O(2) quantum rotors on the Laves graph

Each site of the infinite Laves graph (the cubic (10,3)-a net) has a unit vector n with 2 components, whose squared angular momentum L² has levels l². A site has 3 neighbours.
H = ½ Σ L_i² − (3/2) Σ_⟨ij⟩ n_i·n_j.
Bound the ground-state energy per site, e.

Bounds are rounded outwards (lower ones down, upper ones up). Gaps come from the printed bounds.

Write the coupling as −(9/4)n·γn, where the matrix γ has 1/3 on bonds. Then −1 ≤ γ ≤ 1, and dropping L² gives e ≥ −9/4. Next give each bond the share |γ_ij| of its ends' kinetic energy. Its ground state is rotation invariant, and there it is |γ_ij| times the pendulum L² − (9/2) cos θ, with cos θ = n_i·n_j, which is tridiagonal on the zonal harmonics C_l, since cos θ C_l = ½(C_(l+1) + C_|l−1|). Its off-diagonal entries are negative, so putting any positive numbers in place of the C_l bounds it by the least ratio of a row's value to its C_l. Successive ratios C_l/C_(l−1) = 0.681, 0.34, 0.192, 0.134, 1, 1, … give at least −3.069. The shares add up to ½ per site, so e ≥ −1.535.

Completing a square gives L_i² ≥ div F_i − F_i² for any tangent field F_i. For a matrix B = b(γ), let F_i be the part of (Bn)_i tangent to the sphere, and s = n_i·(Bn)_i. Then L_i² ≥ B_ii − s + s² − (Bn)_i², and s² − s ≥ −1/4. What is left of H is a quadratic form in unit vectors, which its extreme eigenvalue bounds, so
e ≥ ½ tr b − 1/8 − ½ max(b² + (9/2)γ),
with the trace taken per site and the maximum over −1 ≤ γ ≤ 1. Closed walks give tr γ² = 3/3² = 1/3, tr γ⁴ = 15/3⁴ and tr γ⁶ = 87/3⁶, while tr γ = tr γ³ = tr γ⁵ = 0.
b = 1.63 − 1.38γ has tr b = 1.63 and b² + (9/2)γ = 2.6569 + 0.0012γ + 1.9044γ² ≤ 4.563, so e ≥ −1.592.
b = 2.08 − 1.32γ − 0.6γ² has tr b = 1.88 and b² + (9/2)γ = 4.3264 − 0.9912γ − 0.7536γ² + 1.584γ³ + 0.36γ⁴ ≤ 4.526, so e ≥ −1.448.
b = 2.12 − 1.06γ − 0.58γ² − 0.4γ³ has tr b ≈ 1.92667 and b² + (9/2)γ = 4.4944 + 0.0056γ − 1.3356γ² − 0.4664γ³ + 1.1844γ⁴ + 0.464γ⁵ + 0.16γ⁶ ≤ 4.507, so e ≥ −1.416.
The spherical model's b = √(4.5 − (9/2)γ) has tr b ≥ 2.0063 by Gauss quadrature, so e ≥ −1.372, which is the spin-wave energy less 1/8, but for rounding and the error of that quadrature.

From above, independent rotors with |ψ|² = exp(κ cos θ) have ⟨cos θ⟩ = m(κ) = I₁(κ)/I₀(κ) and energy (1/8)κm − (9/4)m². At κ = 4.3, m = 0.8741 and e ≤ −1.249. The bound from a Jastrow state, |ψ|² = exp(−0.74 × potential energy), is only −0.508.

The table collects the lower bounds, by the degree of b. Gaps to −1.249 are relative to the best trial state's zero-point energy, −1.249 + 9/4 = 1.001.
method | e ≥ | gap | seconds
single bonds | −1.535 | 29% | –
degree 1 | −1.592 | 34% | 0.008
degree 2 | −1.448 | 20% | 0.007
degree 3 | −1.416 | 17% | 0.008
degree 5 | −1.386 | 14% | 0.02
degree 8 | −1.375 | 13% | 0.07
square root | −1.372 | 12% | 0.08
So −1.372 ≤ e ≤ −1.249. Second-order perturbation theory gives −(3/2 × 9/4)/2 ≈ −1.688, below the proved floor. Spin waves give −9/4 + 1/2 × 2.007 ≈ −1.25.

With the coupling scaled, and the better lower bound's gap relative to the size of the upper bound:
factor | e ≥ (bonds) | e ≥ (square root) | e ≤ | state | gap
1/8 | −0.0707 | −0.0516 | −0.0232 | Jastrow | 122%
1/4 | −0.229 | −0.186 | −0.099 | product | 88%
1/2 | −0.630 | −0.541 | −0.434 | product | 25%
2 | −3.474 | −3.207 | −3.061 | product | 4.8%
4 | −7.536 | −7.119 | −6.940 | product | 2.6%
16 | −33.060 | −32.113 | −31.819 | product | 0.92%